A band-filling lower bound for the Kondo lattice model on the dimerized chain at n = 1

Spin-½ electrons move on an infinite one-dimensional lattice with sites A and B in each cell. Each site i also has a localized spin ½, labelled i′. Each cell's bonds, with the far end's cell offset in brackets, are of two types:
  α (strong): A–B, with t = 1
  β (weak): B–A(1), with t = 0.3
Each site has two bonds.

  H = −Σ_bonds t T_ij + Σ_sites J_K S_i·S_i′,

with T_ij = Σ_σ (c†_iσ c_jσ + h.c.), n_i = n_i↑ + n_i↓ and S_i the spin at i. Here J_K = 2. There is n = 1 electron per site, and e is the ground-state energy per site. How well does Pauli's principle for composite fermions bound e?

Bounds are rounded outwards (lower ones down, upper ones up). Gaps and percentages come from the printed numbers.

All sites are equivalent, so a ground state averaged over lattice symmetries and spin rotations has ⟨n_iσ⟩ = 1/2. Let F_i = (S_i′·σ)c_i, with σ the Pauli matrices, and y = S_i·S_i′. Summed over spin, c†F = 2y and F†F = (3/4)n_i − 2y. The mean anticommutators are 1 for c and 3/4 − 2⟨y⟩ for F, with no cross term, and ⟨y⟩ ≥ −3/4 makes the latter at most 9/4. For any μ and λ, H − (μ − 3λ/4)N is a quadratic form in (c, F), and each level ε of the hopping matrix gives it the block [[ε − μ, 0.5 + λ/2], [0.5 + λ/2, λ]]. Since 0 ≤ A†A ≤ {A, A†} for any sum A of these operators, the matching block of occupations lies between 0 and diag(1, 9/4). Its least energy f is the sum of the negative eigenvalues of that diagonal matrix times the form's block. They solve E² − τE + D = 0, with τ the product's trace and D its determinant. With both spins,
  e ≥ μ − 0.75λ + 2 avg f(ε),
where avg is the mean over the levels.

At wave number k the levels solve ε² − 1.09 − 0.6 cos k = 0. Let w sum the products of t over the walks of j steps from A to each site. By j:
    1: 1 on B; 0.3 on B(−1). Σw² = 1.09.
    2: 1.09 on A; 0.3 on A(−1), A(1). Σw² = 1.3681.
    3: 1.18 on B; 0.627 on B(−1); 0.3 on B(1); 0.09 on B(−2). Σw² = 1.883629.
    4: 1.3681 on A; 0.654 on A(−1), A(1); 0.09 on A(−2), A(2). Σw² ≈ 2.7433.
    5: 1.5643 on B; 1.06443 on B(−1); 0.681 on B(1); 0.2862 on B(−2); 0.09 on B(2); 0.027 on B(−3). Σw² ≈ 4.1345.
The moment M_j = avg ε^j is (−1)^j w at the start, and M_2j = Σw². So M_2 = 1.09, M_4 = 1.3681, M_6 = 1.883629 and M_8 ≈ 2.7433, and odd ones vanish. Numbers marked ≈ are rounded from exact fractions, which the later steps use.

A site's |t| add up to 1.3, so x = ε/1.3 lies in [−1, 1], and any polynomial p(x) ≤ f there gives a bound. It suffices that p ≤ 0, p ≤ τ and p² − τp + D ≥ 0, which exact root isolation confirms. The mean of x^j is M_j/1.3^j, shown rounded where it is long.
  μ = −0.4, λ = 0.2: τ = ε + 0.85, D = 0.45ε − 0.63, p = −0.203x² + 0.666x − 0.486, and −0.55 + 2(−0.486 − 0.203 × 109/169) gives e ≥ −1.7839.
  μ = −0.4, λ = 0.2: τ = ε + 0.85, D = 0.45ε − 0.63, p = 0.02x⁴ − 0.003x³ − 0.229x² + 0.668x − 0.477, and −0.55 + 2(−0.477 − 0.229 × 109/169 + 0.02 × 0.47901) gives e ≥ −1.7803.
For the last, with each entry rounded from its exact value:
ε | τ | D | roots | f | p
−1.3 | −0.450 | −1.215 | −1.350, 0.900 | −1.350 | −1.351
−0.975 | −0.125 | −1.069 | −1.098, 0.973 | −1.098 | −1.099
−0.65 | 0.200 | −0.923 | −0.866, 1.066 | −0.866 | −0.867
−0.325 | 0.525 | −0.776 | −0.657, 1.182 | −0.657 | −0.658
0 | 0.850 | −0.630 | −0.475, 1.325 | −0.475 | −0.477
0.325 | 1.175 | −0.484 | −0.323, 1.498 | −0.323 | −0.324
0.65 | 1.500 | −0.338 | −0.199, 1.699 | −0.199 | −0.199
0.975 | 1.825 | −0.191 | −0.099, 1.924 | −0.099 | −0.100
1.3 | 2.150 | −0.045 | −0.021, 2.171 | −0.021 | −0.021

Upper bounds come from trial states. Uncorrelated sites, filled at random so as to minimize just the on-site terms, have energy −1.5. A Fermi sea among frozen local spins (hardly any net spin) gives e ≤ −1.14232. Matrix-product states of bond dimension 16 and 40 give e ≤ −1.70002 and −1.70003. A gap is the distance from a lower bound to −1.70003, relative to the energy −1.5 + 1.70003 = 0.20003 gained over the uncorrelated sites.

Higher degrees use longer walks:
highest degree allowed | μ | λ | lower bound | gap | seconds
2 | −0.4 | 0.2 | −1.78386 | 42% | 0.3
4 | −0.4 | 0.2 | −1.78024 | 40% | 0.2
6 | −0.4 | 0.2 | −1.77982 | 40% | 0.2
8 | −0.42 | 0.21 | −1.77690 | 38% | 0.3
12 | −0.41 | 0.22 | −1.77645 | 38% | 0.4
16 | −0.41 | 0.22 | −1.77629 | 38% | 0.5
24 | −0.42 | 0.22 | −1.77626 | 38% | 2

Bounding the two parts of H separately gives −1.02264 for the free band (at degree 24) and −1.5 for the on-site term, or −2.52264 together, a gap of 411%. The table's last row closes 91% of that. With λ = 0, which leaves out the identity for F†F, degree 24 gives −1.82386 in place of −1.77626.

Anderson's bound instead spreads one cell of H over equivalent terms of an operator h on the sites A0 B0 A1 B1, numbered from 1, and takes its lowest level over all particle numbers. Sites are named by position, so B1 is site B of cell 1. The best weights round to
  h = −(T_12 + T_34)/2 − 0.3 T_23 + 0.02(S_1·S_1′ + S_4·S_4′)/2 + 3.98(S_2·S_2′ + S_3·S_3′)/2.
With 0, 1, 2, … electrons the lowest levels are about 0.00, −1.81, −3.32, −3.362, −3.404, −3.362, −3.32, −1.81, 0.00. The proved minimum gives e ≥ −3.40357/2 ≥ −1.70179.
Below, J_K varies, and new upper bounds are from mean-field states or uncorrelated sites.
J_K | separate parts | degree 24 | cluster | upper bound
0.5 | −1.39764 | −1.07837 | −1.07185 | −1.03058
1 | −1.77264 | −1.24207 | −1.18536 | −1.05404
2 | −2.52264 | −1.77626 | −1.70179 | −1.70003
4 | −4.02264 | −3.13508 | −3.09370 | −3.00000
8 | −7.02264 | −6.06465 | −6.04579 | −6.00000
The cluster beats the degree-24 bound in every row.

Result: −1.70179 ≤ e ≤ −1.70003, a gap of 0.88%. The lower bound comes from the cluster, as worked above.